Order of two Bloch levels at M in a hexagonal lattice with space group P6₃/m

A particle in the infinite continuum has H = −∇² + V, with

V = C₁ + 0.4 C₂
C₁ = [sin x − sin y − sin(x − y)] sin z
C₂ = [sin(2x − y) − sin(x − 2y) − sin(x + y)] sin z

The coordinates are the phases bᵢ·r of the cell's reciprocal basis, so ∇² = ∂x² + ∂x∂y + ∂y² + 0.5∂z², with energies in units of ħ²b₁²/2m. Reciprocal vectors G = (h, j, l) have integer entries, and |G|² = h² + hj + j² + 0.5l².

At Bloch vector k = (1/2, 0, 0), sector A is even under (x, y, z) → (x, y, −z + π), and odd under (−x, −y, −z). Sector B is even under (x, y, −z + π) and (−x, −y, −z). Bound their lowest levels, E_A and E_B, and Δ = E_B − E_A.

Bounds are rounded outwards (lower ones down, upper ones up), and each term in a sum's upper bound is rounded up. Percentages, and bounds on Δ for this V, come from the printed numbers.

Term by term V ≥ −(1×3 + 0.4×3) = −4.2, and subdividing the cell proves V ≥ v = −2.6.

Sector A has symmetrized waves of kinetic energy 0.25, 0.75, 0.75, …, of which ten are needed.

function | kinetic energy t | mean square
f₁ = sin(x/2) | 0.25 | 1/2
f₂ = cos(x/2) sin z | 0.75 | 1/4
f₃ = cos(x/2 − y) sin z | 1.25 | 1/4
f₄ = cos(3x/2 − y) sin z | 2.25 | 1/4
f₅ = cos(x/2 + y) sin z | 2.25 | 1/4
f₆ = cos(3x/2) sin z | 2.75 | 1/4
f₇ = cos(3x/2 − 2y) sin z | 3.75 | 1/4
f₈ = cos(x/2 − 2y) sin z | 3.75 | 1/4
f₉ = cos(5x/2 − y) sin z | 5.25 | 1/4
f₁₀ = cos(3x/2 + y) sin z | 5.25 | 1/4

C₁f₁ = (1/2) f₂ − f₃ + (1/2) f₄ + (1/2) f₅ − (1/2) f₆
C₂f₁ = (1/2) f₄ − (1/2) f₅ + (1/2) f₇ − (1/2) f₈ − (1/2) f₉ + (1/2) f₁₀
Vf₁ = 0.5 f₂ − f₃ + 0.7 f₄ + 0.3 f₅ − 0.5 f₆ + 0.2 f₇ − 0.2 f₈ − 0.2 f₉ + 0.2 f₁₀

So f₁ has energy θ = 0.25, and squared couplings (after normalization) w₂ = 0.5²/2 = 0.125, w₃ = 1²/2 = 0.5, w₄ = 0.7²/2 = 0.245, w₅ = 0.3²/2 = 0.045, w₆ = 0.5²/2 = 0.125, w₇ = 0.2²/2 = 0.02, w₈ = 0.2²/2 = 0.02, w₉ = 0.2²/2 = 0.02 and w₁₀ = 0.2²/2 = 0.02. Orthogonal to f₁, H ≥ t + v ≥ 0.75 − 2.6 = −1.85. By the Schur complement, any E below −1.85 with Σ w/(t + v − E) ≤ θ − E is a lower bound. At E = −1.97 the sum is 0.125/0.12 + 0.5/0.62 + 0.29/1.62 + 0.125/2.12 + 0.04/3.12 + 0.04/4.62 ≤ 1.042 + 0.807 + 0.180 + 0.059 + 0.013 + 0.009 = 2.110, and θ − E = 2.22, so E_A ≥ −1.97. Temple's inequality gives nothing from f₁, since −1.85, the bound on the sector's second level, doesn't exceed θ. V averages 0 in f₃, so f₁ + u f₃ has energy (0.25 − u + 0.625 u²)/(1 + 0.5 u²), and u = 0.73 gives E_A ≤ −0.11.

Sector B starts at t = 0.25, 0.75, 0.75, …, of which nine are needed.

function | t | mean square
g₁ = cos(x/2) | 0.25 | 1/2
g₂ = sin(x/2) sin z | 0.75 | 1/4
g₃ = sin(3x/2 − y) sin z | 2.25 | 1/4
g₄ = sin(x/2 + y) sin z | 2.25 | 1/4
g₅ = sin(3x/2) sin z | 2.75 | 1/4
g₆ = sin(3x/2 − 2y) sin z | 3.75 | 1/4
g₇ = sin(x/2 − 2y) sin z | 3.75 | 1/4
g₈ = sin(5x/2 − y) sin z | 5.25 | 1/4
g₉ = sin(3x/2 + y) sin z | 5.25 | 1/4

C₁g₁ = (1/2) g₂ − (1/2) g₃ − (1/2) g₄ + (1/2) g₅
C₂g₁ = (1/2) g₃ − (1/2) g₄ − (1/2) g₆ − (1/2) g₇ + (1/2) g₈ − (1/2) g₉
Vg₁ = 0.5 g₂ − 0.3 g₃ − 0.7 g₄ + 0.5 g₅ − 0.2 g₆ − 0.2 g₇ + 0.2 g₈ − 0.2 g₉

Here θ = 0.25, and w₂ = 0.5²/2 = 0.125, w₃ = 0.3²/2 = 0.045, w₄ = 0.7²/2 = 0.245, w₅ = 0.5²/2 = 0.125, w₆ = 0.2²/2 = 0.02, w₇ = 0.2²/2 = 0.02, w₈ = 0.2²/2 = 0.02 and w₉ = 0.2²/2 = 0.02. E must stay below 0.75 − 2.6 = −1.85. At E = −1.92 the sum is 0.125/0.07 + 0.29/1.57 + 0.125/2.07 + 0.04/3.07 + 0.04/4.57 ≤ 1.786 + 0.185 + 0.061 + 0.014 + 0.009 = 2.055, and θ − E = 2.17, so E_B ≥ −1.92. Temple fails, as −1.85 ≤ θ. V averages 0 in g₂, so g₁ + u g₂ has energy (0.25 + 0.5 u + 0.375 u²)/(1 + 0.5 u²), and u = −0.73 gives E_B ≤ 0.07.

So far −1.81 ≤ Δ ≤ 2.04, which leaves the order open. Now let P project on a sector's n functions of least kinetic energy, listed above or not. Ritz's upper bound ignores the rest. Schur's lower bound keeps the couplings to them, but lowers V to −2.6 among them. Aronszajn's lowers W = V + 2.6 ≥ 0 to WP(PWP)⁻¹PW, and also bounds the second level, which Temple's inequality needs.

sector | n | Ritz (upper) | Schur | Aronszajn | Temple | (upper − best lower)/splitting | time
A | 1 | 0.25 | −1.97 | −1.87 | no bound | 6286% | 4 ms
A | 3 | 0.07 | −1.68 | −1.47 | no bound | 4566% | 15 ms
A | 10 | −0.41 | −0.76 | −0.68 | −1.47 | 801% | 5 ms
A | 22 | −0.518 | −0.563 | −0.559 | −0.689 | 122% | 7 ms
A | 50 | −0.5446 | −0.5467 | −0.5466 | −0.5608 | 5.9% | 12 ms
A | 113 | −0.546160 | −0.546183 | −0.546183 | −0.546507 | 0.068% | 32 ms
A | 249 | −0.54617975 | −0.54617979 | −0.54617980 | −0.54618071 | 0.00012% | 0.1 s
B | 1 | 0.25 | −1.92 | −1.87 | no bound | 6286% | 5 ms
B | 3 | −0.13 | −1.37 | −1.36 | no bound | 3647% | 5 ms
B | 10 | −0.37 | −0.73 | −0.65 | −2.72 | 830% | 6 ms
B | 22 | −0.490 | −0.526 | −0.522 | −0.687 | 95% | 7 ms
B | 50 | −0.5109 | −0.5129 | −0.5128 | −0.5321 | 5.6% | 12 ms
B | 113 | −0.512431 | −0.512457 | −0.512457 | −0.512952 | 0.077% | 34 ms
B | 249 | −0.51245341 | −0.51245347 | −0.51245348 | −0.51245513 | 0.00018% | 0.1 s

Hence 0.03372628 ≤ Δ ≤ 0.03372638, and A is lower. Among all the levels at this k (uncertified), E_A is band 1 and E_B is band 2.

First-order perturbation theory gives Δ = 0, missing the splitting. Second order gives 0.25 − 0.125/0.5 − 0.5/1 − 0.29/2 − 0.125/2.5 − 0.04/3.5 − 0.04/5 ≈ −0.7144 for A, which is provably too low, by about 499% of |Δ|. For B it gives 0.25 − 0.125/0.5 − 0.29/2 − 0.125/2.5 − 0.04/3.5 − 0.04/5 ≈ −0.2144, which is provably too high, by about 884% of |Δ|.

With λV in place of V, the two unrounded second-order sums predict Δ ≈ 0.5 λ².

λ | predicted | certified Δ
−1 | 0.500 | [0.0337, 0.0338]
0.25 | 0.0313 | [0.0270, 0.0271]
0.5 | 0.125 | [0.0601, 0.0602]
1 | 0.500 | [0.0337, 0.0338]
2 | 2.00 | [0.00540, 0.00541]
4 | 8.00 | [0.000248, 0.000283]